A donor in a parabolic well

The confinement has ω_z = 0.5. In effective atomic units and without spin, H = ½p² + 0.125z² − 1/r. Enclose E, the lowest level with L_z = m = 0 and even parity under z → −z, in the 3D continuum.

Bounds, including intermediate ones, are rounded outwards (lower ones down, upper ones up), and each ε up to which W ≥ 0 is proved is rounded down. Gaps and percentages come from the printed numbers.

Expanded, H = H₀ − 1/r with H₀ = ½p² + 0.125z². Its spectrum in the sector starts at E₀ = 0.5·0.5 = 0.25.

Dropping the harmonic terms leaves the Coulomb level n = 1, so E ≥ −1/2. Giving 0.47p² to the attraction puts its level n = 1 at −0.5/0.94. Then H₀ − 0.47p² starts at 0.25·√0.06 ≥ 0.0612. Together, E ≥ −0.4708. From above, the trial function e^(−λr) with nℓ = 1s has ⟨H⟩ = 0.5λ² − λ + 0.125/λ², and λ = 1.2 gives E ≤ −0.3931.

To prove E ≥ ε, show that H − ε has no negative eigenvalue. For a share t of the kinetic energy, write H − ε = [t(p² + λ²)/2 − 1/r] + W. The bracket is diagonal in the Sturmians, which are Coulomb functions with the common exponent λ and ⟨1/r⟩ = 1. Its entries are tλn − 1, with n = radial nodes + ℓ + 1, so only the first few are negative. If W ≥ 0, then W ≥ WP(PWP)⁻¹PW for any projector P (Aronszajn), and with P on a few Sturmians that leaves a finite matrix. For one function φ, with w = ⟨s, Wφ⟩ on each Sturmian s, the determinant changes sign, so that one negative eigenvalue is lifted, if ⟨φ, Wφ⟩ + Σw²/(tλn − 1) < 0. Sturmians left out of a table have w = 0.

Take t = 0.667, λ = 1.3 and ε = −0.4201. Then H₀ − 0.3335p² starts at 0.25·√0.333 ≥ 0.14426. That is at least ε + tλ²/2 = 0.143515, so W ≥ 0. For the single Sturmian φ with nℓ = 1s,
  Wφ = [0.4329/r − 0.4249 + 0.125z²]φ.
The table has each operator's element between s and φ at λ = 1. By scaling, w is their sum with the weights −0.4249/1.3 ≈ −0.32685 and 0.125/1.3³ ≈ 0.056896, plus 0.4329 for s = φ.
s (nℓ) | overlap | z² | w | tλn − 1 | w²/(tλn − 1)
1s | 1 | 1 | 0.16295 | −0.1329 | −0.19979
2s | −√2/2 | −3√2/2 | 0.11042 | 0.7342 | 0.016607
3s | 0 | √3 | 0.098547 | 1.6013 | 0.0060648
3d | 0 | √6 | 0.13937 | 1.6013 | 0.012130
4s | 0 | −1/2 | −0.028448 | 2.4684 | 3.28e-4
4d | 0 | −1 | −0.056896 | 2.4684 | 0.00131
The last column and ⟨φ, Wφ⟩ = 0.16295 add up to −4.0e-4 < 0. That lifts the bracket's only negative entry, so E ≥ −0.4201.

A mixture φ = Σ c·s does better, at t = 0.94, λ = 1 and ε = −0.415. Then H₀ − 0.47p² starts at 0.25·√0.06 ≥ 0.061237. That covers ε + tλ²/2 = 0.055. With ⟨X⟩ for ⟨s, Xφ⟩ at λ = 1,
  w = ⟨s, Wφ⟩ = 0.06·n·c − 0.085⟨1⟩ + 0.125⟨z²⟩.
s (nℓ) | c | ⟨1⟩ | ⟨z²⟩ | w | tλn − 1 | w²/(tλn − 1)
1s | 20 | 17.88 | 13.64 | 1.385 | −0.06 | −31.97
2s | 3 | −8.142 | −21.43 | −1.627 | 0.88 | 3.008
3s | 0 | −3.674 | 5.247 | 0.9682 | 1.82 | 0.5151
3d | 0 | 0 | 23.01 | 2.876 | 1.82 | 4.545
4s | 0 | 0 | 9.092 | 1.137 | 2.76 | 0.4684
4d | 0 | 0 | 5.456 | 0.6820 | 2.76 | 0.17
5s | 0 | 0 | −4.743 | −0.5929 | 3.7 | 0.095
5d | 0 | 0 | −7.937 | −0.9921 | 3.7 | 0.2660
Here Σ cw = 22.82 and the last column sums to −22.90. Their total is negative, so E ≥ −0.415.

Now P takes all Sturmians with n ≤ N. The upper bound is Rayleigh–Ritz's in the same shells, with its own λ, and both are checked in interval arithmetic.
N | functions | λ | t | lower | upper | gap/binding | seconds, given λ
1 | 1 | 1.3 | 0.66 | −0.4208 | −0.393 | 0.042 | 0.007
2 | 2 | 1.7 | 0.42 | −0.4190 | −0.399 | 0.030 | 0.007
3 | 4 | 1.4 | 0.58 | −0.41248 | −0.4105 | 0.0030 | 0.007
5 | 9 | 1.4 | 0.58 | −0.41168 | −0.411487 | 2.9e-4 | 0.008
7 | 16 | 2 | 0.309 | −0.411570 | −0.411539 | 4.7e-5 | 0.01
10 | 30 | 2 | 0.309 | −0.41155087 | −0.41155012 | 1.1e-6 | 0.01
14 | 56 | 2 | 0.3 | −0.411550394 | −0.411550379 | 2.3e-8 | 0.01
λ and t are only roughly tuned in each row, so a row can do worse than an earlier bound. The binding energy obeys 0.661550379 ≤ E₀ − E ≤ 0.661550394, and relative gaps use its lower end. The earlier lower bounds fall short of the best upper one by 13% (free atom), 9.0% (shared kinetic energy), 1.3% (one-function projection) and 0.52% (mixture). For a host like GaAs (mass 0.067, permittivity 12.5) the energy unit is 11.7 meV, so this level lies about 7.74 meV below E₀.

Perturbation theory from −1/2 adds 0.125 at first order, and −43/768 (ℓ = 0) and −5/96 (ℓ = 2) at second order. Its total, −0.4831, is below the best lower bound by 11% of the binding energy.

Keeping only the lowest angular momenta, at N = 7 and the same λ, with t searched afresh:
max ℓ | its weight in ψ at N = 14 (uncertified) | lower | upper
0 | 0.9902 | −0.4187 | −0.400
2 | 0.0095 | −0.41188 | −0.41107
4 | 2.7e-4 | −0.411589 | −0.411514

At N = 7 and λ = 2, a small t leaves more Sturmians with tλn < 1, and a large t makes W ≥ 0 fail sooner:
t | 1/(tλ) | W ≥ 0 is proved up to ε = | lower
0.03 | 16.7 | 0.1862 | none found
0.08 | 6.25 | 0.0797 | −0.41209
0.2 | 2.50 | −0.1764 | −0.411603
0.309 | 1.62 | −0.4102 | −0.411570
0.61 | 0.820 | −1.0639 | −1.065

The best Ritz function's moments (uncertified), with the first trial's in brackets, are ⟨1/r⟩ ≈ 1.11 (1.20), ⟨x² + y²⟩ ≈ 1.69 (1.39) and ⟨z²⟩ ≈ 0.571 (0.694).

Other levels, bounded the same way:
sector | level | lower | upper | level − E ≥ | ≤
m = 0, odd in z | 1 | 0.39816 | 0.39817 | 0.80971 | 0.80973
m = 1, even in z | 1 | 0.06633 | 0.06634 | 0.47788 | 0.47790
m = 1, odd in z | 1 | 0.59893 | 0.59895 | 1.01048 | 1.01051

The sector's lowest level of H + gz² is concave in g, and its slope is the mean ⟨z²⟩. So the chords between lower bounds at ±g and E ≤ −0.411550379 enclose that mean.
g | lower at g | lower at −g | mean ≥ | ≤
0.04 | −0.389627193 | −0.435531615 | 0.548 | 0.600
0.004 | −0.409276385 | −0.413844655 | 0.5684 | 0.5736
0.0004 | −0.411322092 | −0.411778897 | 0.57071 | 0.57130